Temple's inequality by Wick ordering in two dimensions

(a) A particle in two dimensions has H = −∇² + V with V = x⁴ − x²y/2 + y² (ħ²/2m = 1). E₀ is its lowest energy. Enclose E₀ from the mean and variance of H in a Gaussian.
(b) As in (a), with V = x⁴ − x²y/2 + x² + y².
(c) As in (a), with V = x⁴ − x²y/2 + 4x² + y².

Bounds are rounded outwards (lower ones down, upper ones up), and energy variances are rounded up. Gaps and percentages come from the rounded numbers as printed.

(a) The ground state is unchanged by every reversal of coordinates that keeps V; let E₁ be the next such level. With V₀ = x² + 49y²/64,
  V − V₀ = (x² − y/4 − 1/2)² + (11/64)(y − 8/11)² − 15/44
V₀'s first such excited state is the one that grows as y times its Gaussian, at 1 + 7/8 + 7/4 = 29/8, so E₁ ≥ 29/8 − 15/44 > 16/5 = ρ. If E₁ ≥ ρ, then (H − E₀)(H − ρ) ≥ 0, so a state of mean energy η < ρ and variance σ² gives Temple's bounds η − σ²/(ρ − η) ≤ E₀ ≤ η.

If a Gaussian φ² gives x the variance α, the Wick powers :x²: = x² − α, :x³: = x³ − 3αx and :x⁴: = x⁴ − 6αx² + 3α² are orthogonal, with ⟨(:xⁿ:)²⟩ = n!αⁿ. Mixed powers are their products. In them, the constant term of Hφ/φ is η and the rest gives σ².

Take φ = e^(−x² − y²/2), with variances (1/4, 1/2). Then
  Hφ/φ = x⁴ − x²y/2 − 4x² + 3
    = :x⁴: − (1/2):x²y: − (5/2):x²: − (1/8):y: + 35/16
  σ² = (3/32) + (1/2)²(1/16) + (5/2)²(1/8) + (1/8)²(1/2) ≤ 0.899
with 87% of that from :x²:. So η = 35/16 and E₀ ≥ 35/16 − 0.899/(16/5 − 35/16) = 42107/32400 > 1.299.

Take φ = e^(−3x²/4 − y²/2), with variances (1/3, 1/2). Then
  Hφ/φ = x⁴ − x²y/2 − 9x²/4 + 5/2
    = :x⁴: − (1/2):x²y: − (1/4):x²: − (1/6):y: + 25/12
  σ² = (8/27) + (1/2)²(1/9) + (1/4)²(2/9) + (1/6)²(1/2) ≤ 0.352
with 84% of that from :x⁴:. So η = 25/12 and E₀ ≥ 25/12 − 0.352/(16/5 − 25/12) = 35539/20100 > 1.768.

So 1.768 ≤ E₀ ≤ 2.084, a gap of 15% of the zero-point energy. Numerically (uncertified) E₀ ≈ 2.0487. On the same scale the lower bounds 1.299 and 1.768 miss it by 37% and 14%, and the upper bounds 2.188 and 2.084 by 6.8% and 1.7%.

(b) With V₀ = 25x²/16 + 49y²/64,
  V − V₀ = (x² − y/4 − 11/32)² + x²/8 + (11/64)(y − 1/2)² − 165/1024
V₀'s first such excited state is the one that grows as y times its Gaussian, at 5/4 + 7/8 + 7/4 = 31/8, so E₁ ≥ 31/8 − 165/1024 > 37/10 = ρ.

Take φ = e^(−x² − y²/2), with variances (1/4, 1/2). Then
  Hφ/φ = x⁴ − x²y/2 − 3x² + 3
    = :x⁴: − (1/2):x²y: − (3/2):x²: − (1/8):y: + 39/16
  σ² = (3/32) + (1/2)²(1/16) + (3/2)²(1/8) + (1/8)²(1/2) ≤ 0.399
with 70% of that from :x²:. So η = 39/16 and E₀ ≥ 39/16 − 0.399/(37/10 − 39/16) = 85707/40400 > 2.121.

Take φ = e^(−5x²/6 − y²/2), with variances (3/10, 1/2). Then
  Hφ/φ = x⁴ − x²y/2 − 16x²/9 + 8/3
    = :x⁴: − (1/2):x²y: + (1/45):x²: − (3/20):y: + 721/300
  σ² = (243/1250) + (1/2)²(9/100) + (1/45)²(9/50) + (3/20)²(1/2) ≤ 0.229
with 85% of that from :x⁴:. So η = 721/300 and E₀ ≥ 721/300 − 0.229/(37/10 − 721/300) > 2.226.

So 2.226 ≤ E₀ ≤ 2.404, a gap of 7.5% of the zero-point energy. Numerically (uncertified) E₀ ≈ 2.3842. On the same scale the lower bounds 2.121 and 2.226 miss it by 11% and 6.6%, and the upper bounds 2.438 and 2.404 by 2.3% and 0.83%.

(c) With V₀ = 441x²/100 + 81y²/100,
  V − V₀ = (x² − y/4 − 9/40)² + x²/25 + (51/400)(y − 15/34)² − 513/6800
V₀'s first such excited state is the one that grows as y times its Gaussian, at 21/10 + 9/10 + 9/5 = 24/5, so E₁ ≥ 24/5 − 513/6800 > 47/10 = ρ.

Take φ = e^(−x² − y²/2), with variances (1/4, 1/2). Then
  Hφ/φ = x⁴ − x²y/2 + 3
    = :x⁴: − (1/2):x²y: + (3/2):x²: − (1/8):y: + 51/16
  σ² = (3/32) + (1/2)²(1/16) + (3/2)²(1/8) + (1/8)²(1/2) ≤ 0.399
with 70% of that from :x²:. So η = 51/16 and E₀ ≥ 51/16 − 0.399/(47/10 − 51/16) > 2.923.

Take φ = e^(−7x²/6 − y²/2), with variances (3/14, 1/2). Then
  Hφ/φ = x⁴ − x²y/2 − 13x²/9 + 10/3
    = :x⁴: − (1/2):x²y: − (10/63):x²: − (3/28):y: + 1859/588
  σ² = (243/4802) + (1/2)²(9/196) + (10/63)²(9/98) + (3/28)²(1/2) ≤ 0.0702
with 72% of that from :x⁴:. So η = 1859/588 and E₀ ≥ 1859/588 − 0.0702/(47/10 − 1859/588) > 3.115.

So 3.115 ≤ E₀ ≤ 3.162, a gap of 1.5% of the zero-point energy. Numerically (uncertified) E₀ ≈ 3.1549. On the same scale the lower bounds 2.923 and 3.115 miss it by 7.4% and 1.3%, and the upper bounds 3.188 and 3.162 by 1.0% and 0.23%.